Seven quantum particles joined as a network of 13 bonds: bounds from springs

Seven distinguishable particles of mass 1 move in the two-dimensional continuum at zero total momentum. They are bonded along 12, 13, 15, 16, 23, 24, 27, 34, 37, 45, 46, 57, 67, and H = Σpᵢ²/2mᵢ + Σ_bonds v(r), with ħ = 1. Bound the ground-state energy E for v = −1/r and v = r⁴.

Bounds are rounded outwards (lower ones down, upper ones up), and the constants in their formulas in the safe direction. Percentages come from the printed numbers.

If the kinetic energy is at least Σap², with each p conjugate to its bond, then E is at least the sum of the lowest levels e(a) of ap² + v. The naive split divides each particle's 1/2m equally among its bonds. Any springs kr²/2 on the bonds give a split that wastes nothing: if their ground state has ⟨r²⟩ = D on a bond, then a = kD²/2 and p = Σₗ⟨rₗ·r⟩pₗ/⟨r²⟩ (optimized Hall–Post). In the tables D, a and e are rounded down in turn, and sums count each bond of a row. For k = 1 the normal modes' z = ω² solve (z − 3)²(z − 4)²(z − 5)(z − 7) = 0, and are 3, 3, 4, 4, 5, 7, so Σω = ΣD ≈ 12.35.
bonds | naive a | D | a
12, 13, 24, 27, 34, 37 | 1/8 + 1/8 = 1/4 | 0.92175 | 0.42481
15, 16, 45, 46, 57, 67 | 1/8 + 1/6 = 7/24 | 0.98682 | 0.48690
23 | 1/8 + 1/8 = 1/4 | 0.89442 | 0.39999

For v = −1/r, scaling gives e(a) = −1/a. The best springs obey k ∝ 1/D^(3/2), solved by iteration (0.07 s) and rounded.
bond | naive e | e at k = 1 | tuned k | D | a | e
12 (×6) | −4.000 | −2.354 | 0.91 | 0.9801 | 0.4370 | −2.289
15 (×6) | −3.429 | −2.054 | 0.74 | 1.1256 | 0.4687 | −2.134
23 | −4.000 | −2.501 | 1 | 0.9196 | 0.4228 | −2.366
Summing over bonds gives E ≥ −48.574 (naive), −28.949 (k = 1) and −28.904 (tuned k). Parabolas α + 1.64 kr²/2 that touch v lie above it, so envelope theory gives Σα + Σω ≤ −21.653 + 11.270 × √1.64, and E ≤ −7.220. A Gaussian with variances sD has ⟨H⟩ ≤ 2.8174/s − 15.990/√s, so E ≤ −22.687 at s = 0.124. Write it as exp(−ρ²/4s). Any function of this hyperradius ρ sees at most −0.93914∇² − 51.842/ρ in 12 dimensions, the operator that reproduces those terms, so E ≤ −23.650.
Thus −28.904 ≤ E ≤ −23.650. Relative to the best upper bound, the three splits fall short by 105%, 22% and 22%, and the envelope misses by 69%. Tuning the springs closes under 1% of the gap left at k = 1.

For v = r⁴, scaling gives e(a) ≥ 2.34482 a^(2/3). The best springs obey k ∝ D, solved by iteration (0.06 s) and rounded.
bond | naive e | e at k = 1 | tuned k | D | a | e
12 (×6) | 0.930 | 1.32507 | 0.95 | 0.94205 | 0.42154 | 1.31826
15 (×6) | 1.031 | 1.45122 | 1 | 0.99127 | 0.49130 | 1.45995
23 | 0.930 | 1.27294 | 0.93 | 0.92155 | 0.39490 | 1.26212
Summing over bonds gives E ≥ 12.696 (naive), 17.93068 (k = 1) and 17.93138 (tuned k). Parabolas α + 2.51 kr²/2 that touch v lie below it, so envelope theory gives Σα + Σω ≥ −4.836 + 12.174 × √2.51, and E ≥ 14.451. A Gaussian with variances sD has ⟨H⟩ ≤ 3.0436/s + 96.559 s², so E ≤ 18.210 at s = 0.251. Functions of its hyperradius see at most −1.0146∇² + 0.57476 ρ⁴ in 12 dimensions, so E ≤ 18.126.
Thus 17.93138 ≤ E ≤ 18.126. Relative to the best upper bound, the three splits fall short by 30%, 1.1% and 1.1%, and the envelope misses by 20%. Tuning the springs closes under 1% of the gap left at k = 1.